Exactly solvable pieces for the spin-3/2 Heisenberg model on the pendant-spin NbO net, J = (1, 1/3)

Spins 3/2 sit on the infinite NbO net with one extra site hanging from every site. Its 3D cell has six sites (A1 to A3, B1 to B3), and A2(−1,−1,0) is A2 shifted by (−1,−1,0) cells. Each cell's nine bonds form two symmetry classes:
class 1, J₁ = 1: A1–A2, A1–A2(−1,−1,0), A1–A3(−1,0,0), A1–A3(0,0,1), A2–A3, A2–A3(0,1,1) (making a connected net)
class 2, J₂ = 1/3: A1–B1, A2–B2, A3–B3 (to the pendant sites, making dimers)
H = Σ J Sᵢ·Sⱼ counts each bond once, with ħ = 1. Bound the ground-state energy per site, e.

Decimal bounds are rounded outwards (lower ones down, upper ones up). Gaps and percentages come from the printed numbers.

Let cₖ be the mean of ⟨S·S⟩ over class k. The classes have 1 and 1/2 bonds per site, so e = c₁ + (1/6)c₂. An operator inequality on a small piece, averaged over its symmetry copies, constrains c₁ and c₂ in any state. Minimizing e under such constraints gives a lower bound. A piece's sites are numbered as listed, and a sum of spins shares its letter with its quantum number.

Single bonds allow −15/4 ≤ c₁, c₂ ≤ 9/4, so e ≥ −35/8, with the optimum c = (−15/4, −15/4).

Stars.
(a) On the four-arm star {A1, A2, A3(−1,0,0), A3(0,0,1), A2(−1,−1,0)}, K = S₂+S₃+S₄+S₅ and T = S₁+K give S₁·K = (1/2)T(T+1) − (1/2)K(K+1) − 15/8, with minimum −21/2 at (K, T) = (6, 9/2) (next −9 at (5, 7/2), then −15/2 at (4, 5/2)). Its four bonds of class 1 give 4c₁ ≥ −21/2, which the last optimum's −15 violates.
(b) On the five-arm star {A1, A2, B1, A3(−1,0,0), A3(0,0,1), A2(−1,−1,0)}, K = S₂+…+S₆ and T = S₁+K give S₁·K = (1/2)T(T+1) − (1/2)K(K+1) − 15/8, with minimum −51/4 at (K, T) = (15/2, 6) (next −45/4 at (13/2, 5), then −39/4 at (11/2, 4)). Its bonds 1–2, 1–4, 1–5, 1–6 (class 1) and 1–3 (class 2) give 4c₁ + c₂ ≥ −51/4, which the last optimum's −75/4 violates.
By (a) and (b), e = (1/12)(4c₁) + (1/6)(4c₁ + c₂) ≥ −7/8 − 17/8 = −3, now at c = (−21/8, −9/4).

Trial states give upper bounds.
Put A2, B1 and B3 down and A1, A3 and B2 up, reversing with each step along the first, second or third axis. Then 6 of 6 and 3 of 3 bonds are antiparallel, so c = (−9/4, −9/4) and e ≤ −21/8 = −2.625.
On each antiparallel bond, with i up and j down, now apply exp(−2iθ SˣᵢSʸⱼ), and write s = sin θ, u = cos θ. These gates commute, and a partner of spin S shortens a site's mean spin by u^(2S). Summing 2S over a site's partners gives m = 15 (A1, A2, A3) and 3 (B1, B2, B3). With g = uᵐ⁻¹, a gated bond's ⟨S·S⟩ is multiplied by gᵢgⱼ + s(gᵢ + gⱼ):
  c₁ = −(9/4)u²⁸ − (9/2)su¹⁴
  c₂ = −(9/4)u¹⁶ − (9/4)su² − (9/4)su¹⁴
At s = 0.07, c ≈ (−2.4048, −2.4722) and e ≤ −2.8168.

Each row keeps the pieces above it, except in the last column. Gaps run from the exact fractions above to the −2.8168 of the gated state, relative to its magnitude.
pieces added | inequalities kept for these pieces (the strongest for each left side) | e ≥ | gap | e ≥ from these and single bonds
single bonds | 4 | −4.3750 | 55% | −4.3750
stars | 5 | −3.0000 | 6.5% | −3.0000
Of the inequalities kept in all rows together, three aren't printed above, as no bound in the table needs them.

So −3.0000 ≤ e ≤ −2.8168. The gated state leaves slack 0.8808 in (a) and 0.6586 in (b). Multiplied by 1/12 and 1/6, that is 40% and 60% of the gap of 0.1832. With e ≤ −2.8168, the inequalities above force −2.625 ≤ c₁ ≤ −2.191; c₂ ≤ −1.150.

Varying J₂ alone needs no new inequality. The bound is then a broken line:
J₂ | optimal c | e ≥
0 to 1/2 | (−21/8, −9/4) | −21/8 − (9/8)J₂
1/2 to 2 | (−9/4, −15/4) | −9/4 − (15/8)J₂